Three-photon Rabi model with a Kerr term: lowest level of a sector

A doublet (σz = ±1, σ₊ = σ₋† = |↑⟩⟨↓|) couples to an untruncated oscillator a. In units of a's quantum,
H = a†a + 0.5σz + 0.2a†²a² + 0.1(a³ + a†³)(σ₊ + σ₋).
Enclose the lowest energy E among the states that H connects to |0,↓⟩ (no quanta).

Bounds and percentage ranges are rounded outwards (lower ends down, upper ends up). Gaps, misses and percentage errors come from the printed numbers.

a³σ₊ annihilates |0,↓⟩, and a†³σ₊ and a†³σ₋ alternately generate |0,↓⟩, |3,↑⟩, |6,↓⟩, |9,↑⟩, |12,↓⟩, …. In this chain d(n) = ⟨n|H|n⟩ and β(n) = ⟨n−1|H|n⟩², counting sites from 0.
|6j,↓⟩: d(2j) = 6j − 0.5 + 0.2(6j)(6j−1) = 7.2j² + 4.8j − 0.5, β(2j) = 0.01(6j)(6j−1)(6j−2).
|6j+3,↑⟩: d(2j+1) = (6j+3) + 0.5 + 0.2(6j+3)(6j+2) = 7.2j² + 12j + 4.7, β(2j+1) = 0.01(6j+3)(6j+2)(6j+1).
Thus d = −0.5, 4.7, 11.5, 23.9, 37.9, 57.5, 78.7, 105.5, … and β = 0, 0.06, 1.2, 5.04, 13.2, 27.3, 48.96, 79.8, ….

For any weight q > 0, a link can lower the energy by at most qψ(n)² + (β/q)ψ(n−1)², by a completed square. So H ≥ diag R, with R(n) = d(n) − q(n) − β(n+1)/q(n+1) and q(0) = 0. The weights q(2j) = 0.2(6j)(6j−1) and q(2j+1) = 0.2(6j+3)(6j+2) give
R(2j) = 7.2j² + 4.8j − 0.5 − 0.2(6j)(6j−1) − 0.05(6j+1) = 5.7j − 0.55,
R(2j+1) = 7.2j² + 12j + 4.7 − 0.2(6j+3)(6j+2) − 0.05(6j+4) = 5.7j + 3.3.
So R = −0.55, 3.3, 5.15, 9, 10.85, … and E ≥ R(0) = −0.55.

Now keep sites 0 to 3 exact. Beyond site 3, R(n) ≥ R(4) = 10.85 ≥ x = −0.5119, so there the pivots of H − x, eliminated inwards by p(n) = d(n) − x − β(n+1)/p(n+1), are at least q(n). From q(4) = 26.4, rounding down:
p(3): 24.4119 − 13.2/26.4 → 23.9119
p(2): 12.0119 − 5.04/23.9119 → 11.8011
p(1): 5.2119 − 1.2/11.8011 → 5.1102
p(0): 0.0119 − 0.06/5.1102 → 0.0001
All are positive, so E ≥ −0.5119. The state ψ = (200, −10, 1) has Σψ² = 40101 and Σdψ² = −20000 + 470 + 11.5 = −19518.5, and the links subtract 2(2000√0.06 + 10√1.2) ≥ 1001.7, so ⟨H⟩ ≤ (−19518.5 − 1001.7)/40101 ≤ −0.5117.

The coupling lowers the level by S = d(0) − E ≈ 0.0117. Each row is a separate certificate, whose pivots keep more digits than the worked ones.
last site kept | lower (pivots) | upper (chain cut there) | gap/S | time
1 | −0.51198 | −0.51151 | 0.040 | 5 ms
2 | −0.5117444 | −0.5117374 | 6.0e-4 | 5 ms
3 | −0.511741557 | −0.511741471 | 7.4e-6 | 5 ms

The bound −0.55 misses by 327% of S, of which 23% is ⟨R⟩ − R(0) and 77% the dropped squares. Uncertified, ⟨a†a⟩ ≈ 0.00700 and ⟨σz⟩ ≈ −0.995.

Second-order perturbation theory about site 0 gives −0.5 − 0.06/5.2 ≈ −0.51153846, which is too high by 1.7% of S. Fourth order adds (0.06/5.2²)(0.06/5.2 − 1.2/12) ≈ −0.00019629, and the sum, −0.51173475, is too high by 0.057% to 0.059% of S. Without the odd links (rotating-wave approximation) the lowest level is the unpaired |0,↓⟩, at −0.5, which is too high by 100% of S.

With the couplings scaled by λ, new round weights, and the miss and S taken from each row's upper bound:
λ | bound from the least R | E | its miss/S
0.25 | −0.503125 | [−0.500722, −0.500721] | 333%
0.5 | −0.51250 | [−0.50290, −0.50289] | 333%
1.5 | −0.6125 | [−0.5271, −0.5270] | 317%
2 | −0.7000 | [−0.5498, −0.5497] | 302%
3 | −0.950 | [−0.628, −0.627] | 254%